The quadrupole moment Θ_zz of triplet SbH from density matrices under an energy cap

SbH has a bond of 1.72 Å, with z pointing from Sb to H. Ĥ is the Coulomb Hamiltonian of 6 electrons (18 more are frozen) in 9 orbitals: 4σ² 5σ² 3π² of Hartree–Fock (ROHF) in def2-TZVP (whose core potential replaces a further 28 electrons, not counted in the labels), and the 5 virtual combinations with the largest summed exchange integrals with them. Its rounded integrals define a finite-basis problem, not the continuum one. Energies are in mEh, with totals counted from E(ROHF) = −239.831 Eh. The spin-averaged Fock levels are 4σ −677, 5σ −410, 3π −145, 6σ 591, 2δ 783 and 4π 789. Percentages are uncertified weights of vectors in excitations i → a of the ROHF determinant (only the largest are listed).

ψ is the lowest of 852 ³A₂ states (in C₂v), and A is the quadrupole moment Θ_zz, ½Σq(3z² − r²) over all charges q, about the centre of nuclear charge (in ea₀²). Operators are projected on these states. Enclose ⟨A⟩ in ψ by semidefinite programs over the 498 elements of the spin-averaged one- and two-electron density matrices, given the electron number N, the spin S and an upper bound U on the energy. Only the mean of S² is imposed, which is weaker than working in the state of largest S_z. Bounds are rounded outwards. Widths are taken from the printed bounds; other table entries, intermediate steps and diagnostics use unrounded values.

The one-electron matrix of A has the rounded eigenvalues −9.38, −3.1, −2.69 (×2), 0.41, 1.65 (×2), 1.99 (×2), and the nuclei and frozen electrons add 10.14. Filling the unrounded ones from either end with 4 up spins and 2 down spins gives A₋ = −20.2 ≤ A ≤ A₊ = 21.5. Shell by shell, ROHF gives 10.142 (nuclei and frozen electrons) − 2×1.811 (4σ) − 2×5.354 (5σ) + 2×1.942 (3π) ≈ −0.30. Every state has ⟨O†O⟩ ≥ 0 for O ~ aa (D), a†a† (Q) and a†a (G), and ⟨O†O + OO†⟩ ≥ 0 for aaa (T1) and a†aa (T2). For O ~ a†a that keep its spin and spatial symmetry, the eigenstate ψ also obeys 8 Brillouin equations ⟨[Ĥ, O]⟩ = 0 (B) and, being the lowest, stability, ⟨[O†, [Ĥ, O]]⟩ ≥ 0 (St). So ⟨A⟩ lies between the extremes of A over all density matrices that pass these tests and have ⟨Ĥ⟩ ≤ U; no gap is needed. With U = −44.63, from full CI, verified dual solutions give these intervals, whose widths are in units of 0.0958, the distance from ROHF's −0.3044 to the uncertified true −0.2086:
conditions | largest block | seconds | energy ≥ | ⟨A⟩ | width
D and occupations ≤ 2 | 17 | 0.34 | −893 | [−13.5, 19.0] | 340
DQ | 17 | 0.38 | −230 | [−3.9, 9.3] | 140
DQG | 25 | 0.65 | −66 | [−1.6, 1.7] | 34
DQG + B | 25 | 0.62 | −66 | [−0.5, 1.3] | 19
DQG + T1 + T2 | 196 | 22 | −49.9 | [−0.9, 0.7] | 17
DQG + T1 + T2 + B | 196 | 21 | −49.9 | [−0.32, 0.29] | 6.4

B removes 45% of the DQG width. It cannot raise the energy bound, since the relaxed set is closed under orbital rotations. T1 and T2 take the distance from that bound to U from 21.37 to 5.27, for which a square-root law predicts a width of 3.3×√(5.27/21.37) ≈ 1.6; it is 1.6. Keeping occupations between 0 and 2, DQG + B gives [−0.9, 4.4] without D, [−0.7, 2.4] without Q and [−2.1, 8.2] without G.

On states of this N and S, with the squares O†O sorted by O's spin, the DQG certificates read, with rounded multipliers, A + 1.6 ⪰ 0.0329(U − Ĥ) + squares, whose mean in ψ includes 40% from singlet G, 38% from triplet G and 14% from singlet D; and 1.7 − A ⪰ 0.0572(U − Ĥ) + squares, whose mean in ψ includes 36% from singlet G, 23% from singlet D and 20% from triplet G. DQG's extreme one-electron density matrices (uncertified) differ most in:
element | of A | at the minimum | in ψ | at the maximum
4σ–6σ | 2.85 | −0.146 | 0.009 | 0.091
5σ | −5.35 | 1.966 | 1.975 | 1.812
5σ–6σ | 2.02 | −0.102 | −0.004 | 0.039
3π (one orbital) | 1.94 | 0.999 | 0.998 | 1.073
The minimum has |⟨[Ĥ, O]⟩| = 340 for the rotation of 4σ into 6σ, and a violated doublet T2 condition, led by a†(4σ) a(5σ) a(6σ). The maximum has |⟨[Ĥ, O]⟩| = 180 for the rotation of 4σ into 6σ, and a violated doublet T2 condition, led by a†(4σ) a(4σ) a(6σ).

Looser caps give these intervals, beside the extremes over genuine states under the same cap:
cap U | all ³A₂ states (uncertified) | DQG | DQG + B | DQG + B + St
none | – | [−20.2, 21.5] | [−18.5, 20.6] | [−11.9, 18.9]
0 (ROHF) | [−2.2, 1.9] | [−2.6, 4.0] | [−1.0, 3.5] | [−1.0, 3.5]
−43.7 (CISD) | [−0.50, 0.09] | [−1.6, 1.7] | [−0.6, 1.3] | [−0.6, 1.3]
−44.63 (full CI) | [−0.222, −0.195] | [−1.6, 1.7] | [−0.5, 1.3] | [−0.5, 1.3]

With no cap, B and St leave 74% of DQG's interval, and B alone 94%. Every interval contains the ROHF value, −0.304, so the direction of the correlation shift is not decided. The sign of ⟨A⟩ is left open.